Pairing of 12 active spin-½ atoms in shells of a circular trap: quasi-spin bounds

Above five frozen levels, the model keeps three levels at ε = 0, 1, 2 (in model units), with room for Ω = 6, 7, 8 time-reversed pairs. All 12 spin-½ atoms are paired (seniority 0). With p_j pairs in level j, and S₊ = Σ S_j₊ creating a pair in any state,
H = 2 p₂ + 4 p₃ − G S₊S₋, G = 0.05.
Bound the lowest energy E in this sector.

Bounds are rounded outwards (lower ones down, upper ones up), and the terms that go into them to the safe side. Gaps come from the printed numbers, unless stated otherwise.

The levels are quasi-spins 3, 7/2, 4, with S_j₊S_j₋ = p_j(Ω_j − p_j + 1). The Fermi sea p = (6, 0, 0) gives E ≤ 0 − 0.05·(6·1) = −0.3. The total quasi-spin is ≤ 21/2, so its Casimir gives S₊S₋ ≤ 6·16 = 96 and E ≥ 0 − 0.05·96 = −4.8. The state φ that attains 96 fills each level to 2/7, and has energy (2/7)·46 − 4.8 ≤ 8.3429.

Barta. No off-diagonal element of H is positive, so E is at least the least local energy Hψ/ψ of any ψ > 0. With the amplitude Π x_j^p_j on each placement of the 6 pairs, Hψ/ψ = Σ 2ε_j p_j − G[6 + (Σ p_j/x_j)(Σ (Ω_j − p_j) x_j)]. For x = 1, 0.1643, 0.08953, the five lowest of the 28 fillings p and the highest are
(0, 6, 0): 12 − 0.05·(6 + 36.51857·6.88054) ≥ −0.8634
(6, 0, 0): 0 − 0.05·(6 + 6·1.86634) ≥ −0.8600
(0, 0, 6): 24 − 0.05·(6 + 67.01665·7.32916) ≥ −0.8588
(0, 5, 1): 14 − 0.05·(6 + 41.60158·6.95531) ≥ −0.7676
(0, 1, 5): 22 − 0.05·(6 + 61.93363·7.25439) ≥ −0.7646
(3, 0, 3): 12 − 0.05·(6 + 36.50833·4.59775) ≥ 3.3071
So E ≥ −0.8634.

Two-level pieces. Write H as a sum of two pieces, each with one step of the spectrum and a share of G, so that E is at least the sum of their minima. With q pairs above level k, a piece is tridiagonal in q, for two quasi-spins that Perron–Frobenius makes maximal.
k | piece | quasi-spins | q | lowest ≥
1 | 2 q − 0.04995 S₊S₋ | 3, 15/2 | 0 to 6 | −0.53164
2 | 2 q − 0.00005 S₊S₋ | 13/2, 4 | 0 to 6 | −0.00241
Piece 1 has diagonal (−0.2997, 0.75125, 2.002, 3.45255, 5.1029, 6.95305, 9.003) and off-diagonal −0.04995·(√90, √280, √468, 24, √550, √360). Shifted by 0.53164, its pivots are 0.232, 0.315, 0.314, 0.267, 0.247, 1.93, 9.1 > 0.
Piece 2 has diagonal (−0.0024, 1.99735, 3.9973, 5.99745, 7.9978, 9.99835, 11.9991) and off-diagonal −0.00005·(√384, √630, √720, √660, √480, √234). Shifted by 0.00241, its pivots are 1.00×10⁻⁵, 1.90, 4.00, 6.00, 8.00, 10.0, 12 > 0.
Summing both, E ≥ −0.5341.

Pair vibrations (RPA). Close the lowest level, with six pairs and energy 0. Let b = S_j₋/√Ω_j above and S_j₊/√Ω_j below. Then b†b is at most the number of excitations and [b, b†] ≤ 1, so Bogoliubov's sum of squares for true bosons, if stable, still bounds H from below. The modes solve
6/z + 7/(2 − z) + 8/(4 − z) = 1/0.05.
At z = 0.45399 the left side is at most 13.216151 + 4.527785 + 2.256057 < 1/0.05, so this chemical potential is stable, and the root below that is ≤ 0.45399. Its shift from the closed level gives the zero-point energy, so E ≥ 0 − (0.45399 − 0) ≥ −0.4540.

Cauchy–Schwarz. With weights w = 0.687, 0.205, 0.108 of sum 1, S₊S₋ ≤ Σ S_j₊S_j₋/w_j, so H ≥ Σ f_j(p_j) with convex f_j:
f₁ = −(0.05/0.687) p(7 − p), increments −0.4367, −0.2911, −0.1456, 0, 0.1456, 0.2911
f₂ = 2 p − (0.05/0.205) p(8 − p), increments 0.2927, 0.7805, 1.2683, 1.7561, 2.2439, 2.7317, 3.2195
f₃ = 4 p − (0.05/0.108) p(9 − p), increments 0.2963, 1.2222, 2.1481, 3.0741, 4.0000, 4.9259, 5.8519, 6.7778
The 6 smallest increments end at 0.2911 (next: 0.2927) and give p = (6, 0, 0), so E ≥ −0.43669 + 0 + 0 ≥ −0.43669.

The projected BCS state (S₁₊ + 0.041 S₂₊ + 0.02 S₃₊)⁶|0⟩/6! has a squared norm of about 1.09, the t⁶ coefficient of (1 + t)⁶ (1 + 0.001681 t)⁷ (1 + 0.0004 t)⁸. It has ⟨p⟩ ≈ 5.91, 0.0669, 0.0182 and, from unrounded values, Σ 2ε_j⟨p_j⟩ ≤ 0.206677 and ⟨S₊S₋⟩ ≥ 12.72809, so E ≤ 0.206677 − 0.05·12.72809 ≤ −0.42972. Barta's least and greatest local energies Hψ/ψ for a converged ψ > 0 (28 components, 10 ms) give −0.43306 ≤ E ≤ −0.43305, with ⟨p⟩ ≈ 5.91, 0.0729, 0.0186. That upper bound is a gain of 0.13305 on the sea, of which this projected state misses 2.5%.

The column G = 0.05 gives the gap from each lower bound above to −0.43305, as a share of that gain. The other two use their own gains, and retuned, unrounded bounds.
method | G = 0.0125 | G = 0.05 | G = 0.2 | time
Casimir | 19745% | 3282% | 135% | <1 ms
Barta | 466% | 323% | 12% | 20 ms
two-level pieces | 42% | 76% | 11% | 20 ms
bosons | 1.3% | 16% | 66% | 20 ms
Cauchy–Schwarz | 0.040% | 2.7% | 28% | 30 ms